Density-matrix bounds for thioketene (H₂CCS) as the C2–S bond stretches, (6e, 6o)

The model geometry is planar C2v, with these bond lengths in Å: C1–C2 1.31; C2–S 1.56; C1–H1, C1–H2 1.09. Angles: C1–C2–S 180°, H1–C1–C2 121°. From there C2–S is set to r = 1.56, 1.9, 2.3, 2.7, 3.1 and 3.9 Å, the pieces moving rigidly. At each point H is the Coulomb Hamiltonian of 6 electrons in the 6 natural orbitals of a ¹A₁ CASSCF/cc-pVDZ solution, with 12 inner orbitals (8 a₁, 2 b₁, 2 b₂) kept full. This finite model is defined by its integrals in double precision, and its lower bounds say nothing about the continuum.

Orbitals at 1.56 Å (C2v labels; main atomic weights):
1 (a₁): σ(C2–S); S 3p 52%, C2 2p 23%
2 (b₁): π(C1–C2); C1 2p 53%, C2 2p 46%
3 (b₂): in-plane π(C2–S); S 3p 62%, C2 2p 36%
4 (b₂): in-plane π*(C2–S); C2 2p 58%, S 3p 37%
5 (b₁): π*(C1–C2); C2 2p 48%, C1 2p 43%
6 (a₁): σ*(C2–S); S 3p 44%, C2 2s 25%

E(r) is H's lowest singlet eigenvalue, in millihartree (mEh) from −474.378 hartree. The correlation energy will mean its depth below the restricted Hartree–Fock solution of H that is reached from Φ, the closed-shell determinant of these orbitals with most weight in that state. How do the lower bounds hold up along this path, and do MP2 or coupled cluster fall below them?

Energy bounds are rounded outwards (lower ones down, upper ones up), and MP2, CCSD and CCSD(T) energies towards E. The bounds' gaps, and the percentages that follow, come from the printed numbers.

⟨H⟩ is linear in the one- and two-electron density matrices (the moments), so its minimum under conditions that every state obeys is a lower bound, here certified in interval arithmetic. The minimizing moments are called the optimum. With annihilators a, occupations n = a†a and their total N, ⟨B†B⟩ ≥ 0 for any linear combination B of monomials aa (D), a†a† (Q) or a†a (G). For aaa (T1) or a†aa (T2), the three-electron terms cancel in ⟨B†B + BB†⟩ ≥ 0. The moments are spin-invariant, and obey the sum rules ⟨X(N − 6)⟩ = ⟨XS_z⟩ = 0 for X = 1 or a†a.

Full CI gives the trial state Ψ (¹A₁), which is numerically exact, so the gaps below are the lower bounds' own slack.
r | natural occupations | weight of Φ | correlation energy | E ≤
1.56 Å | 1.97 1.94 1.94 0.06 0.06 0.02 | 0.93 | 78.5 | −79.170
1.9 Å | 1.94 1.92 1.88 0.12 0.08 0.06 | 0.88 | 101 | −38.668
2.3 Å | 1.91 1.86 1.80 0.20 0.14 0.09 | 0.81 | 98.7 | 43.423
2.7 Å | 1.90 1.69 1.62 0.36 0.33 0.10 | 0.66 | 74.6 | 97.018
3.1 Å | 1.88 1.40 1.26 0.70 0.64 0.12 | 0.41 | 68.3 | 119.132
3.9 Å | 1.87 1.10 1.02 0.97 0.91 0.13 | 0.21 | 75.5 | 126.015

Lower bounds, with each gap as a share of the correlation energy:
r | DQ | DQG | DQG+T1 | DQG+T1+T2
1.56 Å | −326 (314%) | −84.87 (7.3%) | −80.735 (2.0%) | −79.410 (0.31%)
1.9 Å | −393 (351%) | −48.44 (9.7%) | −41.45 (2.8%) | −39.298 (0.62%)
2.3 Å | −459 (509%) | 27.70 (16%) | 38.77 (4.7%) | 42.051 (1.4%)
2.7 Å | −563 (885%) | 76.0 (28%) | 90.41 (8.9%) | 95.338 (2.3%)
3.1 Å | −631 (1098%) | 98.9 (30%) | 113.27 (8.6%) | 117.248 (2.8%)
3.9 Å | −718 (1118%) | 112.84 (17%) | 123.86 (2.9%) | 125.695 (0.42%)
mean seconds | 0.02 | 0.04 | 0.06 | 0.2

Next is the DQG optimum, uncertified. An eigenvalue is the least value of a condition's mean square over B with coefficients of norm 1 (– if above −10⁻⁵). At 2.7 Å, 3.1 Å and 3.9 Å another singlet is so close that the optimum may resemble a mixture of states.
r | DQG gap | largest difference from Ψ's occupations | T1 eigenvalue | T2 eigenvalue | gap closed by T1
1.56 Å | 5.70 | 0.0058 | −0.0070 | −0.0096 | 73%
1.9 Å | 9.772 | 0.014 | −0.013 | −0.017 | 72%
2.3 Å | 15.723 | 0.023 | −0.022 | −0.033 | 70%
2.7 Å | 21.018 | 0.038 | −0.053 | −0.079 | 69%
3.1 Å | 20.232 | 0.16 | −0.086 | −0.13 | 71%
3.9 Å | 13.175 | 0.19 | −0.10 | −0.17 | 84%

At 1.56 Å, Ψ has the leading weights |222000⟩ 0.927, |202020⟩ 0.027, |220200⟩ 0.022 (digits are occupations of that point's natural orbitals, in order). The DQG optimum violates T1, for example on orbitals 2 [π(C1–C2)], 3 [in-plane π(C2–S)], 4 [in-plane π*(C2–S)] and 5 [π*(C1–C2)]. Take B₁ = a₅↓a₅↑a₃↑ and B₂ = a₅↓a₄↑a₂↑ (braces are anticommutators).
rounded mean of | Ψ | DQG
{B₁†, B₁} = n₃↑n₅↑n₅↓ + (1−n₃↑)(1−n₅↑)(1−n₅↓) = 1 − n₃↑ − n₅↑ − n₅↓ + n₃↑n₅↑ + n₃↑n₅↓ + n₅↑n₅↓ | 0.0560 | 0.0585
{B₂†, B₂} = n₂↑n₄↑n₅↓ + (1−n₂↑)(1−n₄↑)(1−n₅↓) | 0.0025 | 0.0000
{B₁†, B₂} = [n₅↓ + (1−n₅↓)]a†₃↑a†₅↑a₄↑a₂↑ = a†₃↑a†₅↑a₄↑a₂↑ | 0.0110 | 0.0144
In the last column B₂ has a mean square of about zero, which by Cauchy–Schwarz leaves no room for such a cross term. For B = B₁ − 3B₂, ⟨B†B + BB†⟩ = 0.0585 + 9×0.0000 − 6×0.0144 = −0.0279, against 0.0125 in Ψ. Alone, this 2×2 block gives E ≥ −84.45, closing 7.4% of the gap.

That optimum also violates T2, for example on orbitals 2 [π(C1–C2)], 3 [in-plane π(C2–S)], 4 [in-plane π*(C2–S)] and 5 [π*(C1–C2)]. Take B₁ = a†₄↓a₅↑a₃↑ and B₂ = a†₅↓a₅↑a₂↑.
rounded mean of | Ψ | DQG
{B₁†, B₁} = n₃↑(1−n₄↓)n₅↑ + (1−n₃↑)n₄↓(1−n₅↑) = n₄↓ − n₃↑n₄↓ + n₃↑n₅↑ − n₄↓n₅↑ | 0.0514 | 0.0507
{B₂†, B₂} = n₂↑n₅↑(1−n₅↓) + (1−n₂↑)(1−n₅↑)n₅↓ | 0.0016 | 0.0001
{B₁†, B₂} = −[n₅↑ + (1−n₅↑)]a†₃↑a†₅↓a₄↓a₂↑ = −a†₃↑a†₅↓a₄↓a₂↑ | −0.0067 | −0.0129
In the last column the cross term's size exceeds the Cauchy–Schwarz limit √(0.0507×0.0001) = 0.0023. For B = B₁ + 3B₂, ⟨B†B + BB†⟩ = 0.0507 + 9×0.0001 − 6×0.0129 = −0.0258, against 0.0256 in Ψ. Alone, this 2×2 block gives E ≥ −84.51, closing 6.3% of the gap.

At 2.7 Å, where the DQG gap is largest in mEh, Ψ has the leading weights |222000⟩ 0.661, |211110⟩ 0.131, |220200⟩ 0.045. The DQG optimum violates T2, for example on orbitals 3 [in-plane π(C2–S)], 4 [in-plane π*(C2–S)] and 5 [σ*(C2–S)]. Take B₁ = a†₄↓a₅↑a₄↑ and B₂ = a†₅↓a₄↑a₃↑.
rounded mean of | Ψ | DQG
{B₁†, B₁} = n₄↑(1−n₄↓)n₅↑ + (1−n₄↑)n₄↓(1−n₅↑) = n₄↓ − n₄↑n₄↓ + n₄↑n₅↑ − n₄↓n₅↑ | 0.020 | 0.009
{B₂†, B₂} = n₃↑n₄↑(1−n₅↓) + (1−n₃↑)(1−n₄↑)n₅↓ | 0.026 | 0.005
{B₁†, B₂} = [n₄↑ + (1−n₄↑)]a†₅↑a†₅↓a₄↓a₃↑ = a†₅↑a†₅↓a₄↓a₃↑ | −0.012 | 0.031
In the last column the cross term's size exceeds the Cauchy–Schwarz limit √(0.009×0.005) = 0.007. For B = B₁ − B₂, ⟨B†B + BB†⟩ = 0.009 + 0.005 − 2×0.031 = −0.048, against 0.070 in Ψ. Alone, this 2×2 block gives E ≥ 76.5, closing 2.4% of the gap.

That optimum also violates T1, for example on orbitals 1 [π(C1–C2)], 3 [in-plane π(C2–S)] and 4 [in-plane π*(C2–S)]. For B = a₄↑a₃↑a₁↑, {B†, B} = n₁↑n₃↑n₄↑ + (1−n₁↑)(1−n₃↑)(1−n₄↑) = 1 − n₁↑ − n₃↑ − n₄↑ + n₁↑n₃↑ + n₁↑n₄↑ + n₃↑n₄↑ has the mean 0.028 in Ψ, but −0.022 in that optimum. Alone, this inequality gives E ≥ 76.4, closing 1.9% of the gap.

At 3.9 Å, Ψ has the leading weights |211110⟩ 0.226, |222000⟩ 0.206, |220200⟩ 0.185. The DQG optimum violates T1, for example on orbitals 2 [σ(C2–S)], 3 [in-plane π(C2–S)], 4 [in-plane π*(C2–S)] and 5 [σ*(C2–S)]. Take B₁ = a₅↑a₄↑a₃↓ and B₂ = a₅↑a₂↓a₂↑.
rounded mean of | Ψ | DQG
{B₁†, B₁} = n₃↓n₄↑n₅↑ + (1−n₃↓)(1−n₄↑)(1−n₅↑) = 1 − n₃↓ − n₄↑ − n₅↑ + n₃↓n₄↑ + n₃↓n₅↑ + n₄↑n₅↑ | 0.039 | 0.015
{B₂†, B₂} = n₂↑n₂↓n₅↑ + (1−n₂↑)(1−n₂↓)(1−n₅↑) | 0.000 | 0.012
{B₁†, B₂} = [n₅↑ + (1−n₅↑)]a†₃↓a†₄↑a₂↓a₂↑ = a†₃↓a†₄↑a₂↓a₂↑ | 0.000 | 0.052
In the last column the cross term's size exceeds the Cauchy–Schwarz limit √(0.015×0.012) = 0.013. For B = B₁ − B₂, ⟨B†B + BB†⟩ = 0.015 + 0.012 − 2×0.052 = −0.077, against 0.039 in Ψ. Alone, this 2×2 block, the better of two tried, gives E ≥ 112.90, closing 0.5% of the gap.

MP2, CCSD (iterated from the CISD amplitudes) and CCSD(T) are floating-point values for the same H, on the restricted Hartree–Fock solution that Φ relaxes to.
r | HOMO–LUMO gap (hartree) | MP2 | CCSD | CCSD(T)
1.56 Å | 0.59 | −59.4 | −78.53 | −78.84
1.9 Å | 0.45 | −7.4 | −35.9 | −37.78
2.3 Å | 0.40 | 98.9 | 50.6 | 46.4
2.7 Å | 0.38 | 145.4 | 102.6 | 101.0
3.1 Å | 0.36 | 165.3 | 124.8 | 123.9
3.9 Å | 0.35 | 180.6 | 137.4 | 137.2
All the values shown lie above the upper bounds, and so above E.

One point's lower bound and another's upper bound enclose E(3.9 Å) − E(1.56 Å), which the trial energies put at 205.185.
conditions | at least | at most | width over that
DQG | 112.84 − (−79.170) = 192.01 | 126.015 − (−84.87) = 210.885 | 9.2%
DQG+T1 | 123.86 − (−79.170) = 203.03 | 126.015 − (−80.735) = 206.75 | 1.8%
DQG+T1+T2 | 125.695 − (−79.170) = 204.865 | 126.015 − (−79.410) = 205.425 | 0.27%
DQG proves that 1.56 Å is the lowest of these points in this orbital space, whereas DQ cannot rule out 1.9 Å, 2.3 Å, 2.7 Å, 3.1 Å or 3.9 Å.